Closed-walk bounds for the Kitaev model on a partly bond-decorated martini lattice, K = (1, 1, 1)

Spins 1/2, with their three Pauli matrices Γ, sit on the infinite martini lattice with an extra site on each bond of one kind. Its 2D cell has seven sites (A1 to A3, B, C1 to C3), and C1(0,1) is C1 shifted by (0,1) cells. Each cell's nine bonds form three symmetry classes:
class 1, K₁ = 1: A1–A2, A1–A3, A2–A3 (original bonds, making triangles)
class 2, K₂ = 1: A1–C1, A2–C2, A3–C3 (making dimers)
class 3, K₃ = 1: B–C1(0,1), B–C2(1,0), B–C3 (making three-arm stars)
A site uses a different Γ for each of its bonds in H = Σ K ΓᵢΓⱼ. Bound the ground-state energy per site, e, without assuming a flux sector.

Bounds are rounded outwards (lower ones down, upper ones up). Gaps come from the printed bounds.

Kitaev's mapping turns H into free Majorana fermions with conserved bond signs uᵢⱼ = −uⱼᵢ = ±1. For the best signs, e = −⟨|ε|⟩/2, averaged over the eigenvalues ε of Mᵢⱼ = iKuᵢⱼ. Row sums show |ε| ≤ 3. The moments μₙ = ⟨εⁿ⟩ count closed walks, and odd loops cancel against their reverses. Let w₁, w₂ be the mean product of iu around these loops, from −1 (π flux) to 1:
w₁: A1–A2–A3–C3–B–C2(1,0)–A2(1,0)–A1(1,0)–C1(1,0)–B(1,−1)–C3(1,−1)–A3(1,−1)–A2(1,−1)–C2(1,−1)–B(0,−1)–C1, three 16-site loops a cell
w₂: A1–A2–A3–C3–B–C2(1,0)–A2(1,0)–A3(1,0)–A1(1,0)–C1(1,0)–B(1,−1)–C3(1,−1)–A3(1,−1)–A1(1,−1)–A2(1,−1)–C2(1,−1)–B(0,−1)–C1, one 18-site loop a cell
With ΣK² = 3 at A1, 3 at B and 2 at C1,
  μ₂ = 18/7
  μ₄ = 78/7
  μ₆ = 384/7
  μ₈ = 1998/7
  μ₁₀ = 10728/7
  μ₁₂ = 58776/7
  μ₁₄ = 326526/7
  μ₁₆ = 1832526/7 + (96/7)w₁
  μ₁₈ = 10365378/7 + (2700/7)w₁ + (36/7)w₂
  μ₂₀ = 59001528/7 + 6360w₁ + (1080/7)w₂

Cauchy–Schwarz gives e ≥ −√μ₂/2 ≥ −0.8018. An even polynomial that touches t = |ε| from above at 1 and 2 uses more:
  44 + 75t² − 12t⁴ + t⁶ − 108t = (t − 1)²(t − 2)²(11 + 6t + t²) ≥ 0.
Averaging gives 108⟨|ε|⟩ ≤ 158 for any flux. So e ≥ −79/108 > −0.7315.

For a trial sector, take u = 1 along each bond as listed, but −1 on A3(0,1)–C3(0,1), repeated by (1,0) and (1,−2). Then w₁ = −1 and w₂ = 1, and this sector has μ₄ = 78/7 and μ₆ = 384/7. Hölder's inequality gives e ≤ −√(μ₂³/μ₄)/2 ≤ −0.6176, and polynomials under |ε| of degree 8, 12, 16, 20 and 60 give −0.6686, −0.6864, −0.6942, −0.6977 and −0.7045. An uncertified band sum is −0.7048.

Any even polynomial above |ε| on [0, 3] bounds e from below once every loop is given its worst flux. A linear program picks one of each degree, and Sturm's theorem checks it. The last two columns describe the uncertified optimum.
degree | loop types | e ≥ | relative gap to −0.7045 | touches at t | w₁, w₂
2 | 0 | −0.8018 | 14% | 1.6 | –
4 | 0 | −0.7639 | 8.4% | 1.4, 3.0 | –
6 | 0 | −0.7249 | 2.9% | 0.9, 2.2 | –
8 | 0 | −0.7203 | 2.2% | 0.8, 2.2, 3.0 | –
10 | 0 | −0.7120 | 1.1% | 0.6, 1.7, 2.4 | –
12 | 0 | −0.7109 | 0.91% | 0.6, 1.6, 2.3, 3.0 | –
14 | 0 | −0.7085 | 0.57% | 0.5, 1.4, 2.0, 2.4 | –
16 | 1 | −0.7080 | 0.50% | 0.5, 1.3, 2.0, 2.4, 3.0 | −1
18 | 2 | −0.7067 | 0.31% | 0.4, 1.0, 1.7, 2.2, 2.4 | −1, 1
20 | 2 | −0.7065 | 0.28% | 0.4, 1.0, 1.7, 2.1, 2.4, 3.0 | −1, 1

The best lower bound is the table's entry for degree 20, from a separate polynomial that isn't printed. So −0.7065 ≤ e ≤ −0.7045. The 0.002 between the bounds is too wide for this energy argument to fix the sign of w₁ or w₂.